Glauber dynamics of the Ising antiferromagnet on the checkerboard lattice

Every site of the checkerboard lattice (each site has 4 axial bonds and 2 diagonal bonds) has a spin + or −. A configuration's weight has a factor 2/3 per bond with equal spins. At rate 1 each site is redrawn given the rest. Bound the generator's least nonzero decay rate Δ, for all large periodic systems whose sides are multiples of 6 cells.

All bounds and ranges are rounded outwards (lower limits down, upper ones up). The percentage width comes from the printed bounds.

Dobrushin's bound. A one-site difference between two coupled copies heals at rate 1. It spreads to a neighbour no faster than its influence, the total variation by which it changes that neighbour's law. So Δ ≥ 1 − Σ influence. Throughout, outside neighbours are treated as independent, even if shared or adjacent, which only adds cases. A site's law, as one neighbour (the partner) changes, with one row for each value of its odds:
other neighbours | odds +:− without the partner | P(+) if the partner is +, − | influence (decimals rounded up)
axial bond:
axial +++, diagonal ++ | 32:243 | 64/793, 16/97 | 0.0843
axial +++, diagonal +− | 8:27 | 16/97, 4/13 | 180/1261
axial +++, diagonal −− | 2:3 | 4/13, 1/2 | 5/26
axial ++−, diagonal −− | 3:2 | 1/2, 9/13 | 5/26
axial +−−, diagonal −− | 27:8 | 9/13, 81/97 | 180/1261
axial −−−, diagonal −− | 243:32 | 81/97, 729/793 | 0.0843
diagonal bond:
axial ++++, diagonal + | 32:243 | 64/793, 16/97 | 0.0843
axial ++++, diagonal − | 8:27 | 16/97, 4/13 | 180/1261
axial +++−, diagonal − | 2:3 | 4/13, 1/2 | 5/26
axial ++−−, diagonal − | 3:2 | 1/2, 9/13 | 5/26
axial +−−−, diagonal − | 27:8 | 9/13, 81/97 | 180/1261
axial −−−−, diagonal − | 243:32 | 81/97, 729/793 | 0.0843
Here 1 − (4·5/26 + 2·5/26) is −2/13, so it fails.

Pairs. Minus the generator is a sum H of projectors hₓ = 1 − (conditional average over site x), which commute unless adjacent, so H² ≥ H + Σ{h,h′} over bonds. Also {h,h′} ≥ −c(h + h′), with c the two sites' maximal correlation given the rest. The largest distinct values:
bond | their odds without each other | joint weights | c²
axial | 2:3, 2:3 | [[4,9], [9,9]] | 45²/(13·18·13·18) = 25/676
diagonal | 2:3, 2:3 | [[4,9], [9,9]] | 45²/(13·18·13·18) = 25/676
So the largest c on each bond equals the largest influence, and this gains nothing on Dobrushin.

Clusters. A semidefinite program shares the products in H² among the bonds and the connected sets of k sites, so that each set's Σb{h,h′} + Σah is ≥ 0 for every boundary. Then Δ ≥ 1 − Σa, summed over the sets that contain a site.
k | shapes | boundary cases | Δ ≥ (each a constant) | Δ ≥ (each a depends on the neighbours) | unknowns in the latter | seconds
2 | 2 | 42 | fails (≈ −0.15) | fails (≈ −0.092) | 24 | 0.02
3 | 4 | 507 | 0.423 | 0.438 | 166 | 0.7
Without the positive products of non-neighbours, k = 3 gives 0.438.

Upper bound. Δ ≤ ⟨H²⟩/⟨H⟩ for any test function. Take Σεₓuₓ, with u = 1, −1 on +, − and ε having phases in multiples of π/3 whose differences have mean cosine −1/4 on axial bonds and −1/2 on diagonal bonds (averaging over the pattern's symmetric images gives every such bond that mean). With dₓ = hₓuₓ, the ratio is 1 + 2Σ_bonds Re(ε*ε′)⟨dd′⟩/Σ_sites |ε|²⟨d²⟩. Each average lies between its extremes over all boundary conditions of a surrounding patch:
patch | ⟨d²⟩ | ⟨dd′⟩ axial | ⟨dd′⟩ diagonal | Δ ≤
10 sites (0.02 s) | 0.734 to 0.882 | 0.121 to 0.158 | 0.117 to 0.159 | 0.731
14 sites (0.04 s) | 0.778 to 0.874 | 0.128 to 0.157 | 0.127 to 0.155 | 0.709
20 sites (0.6 s) | 0.829 to 0.863 | 0.142 to 0.153 | 0.139 to 0.153 | 0.675
Per cell, the last is 1 + (−2·0.142 − 2·0.139)/(2·0.863). So 0.438 ≤ Δ ≤ 0.675, a width of 35% of the upper bound.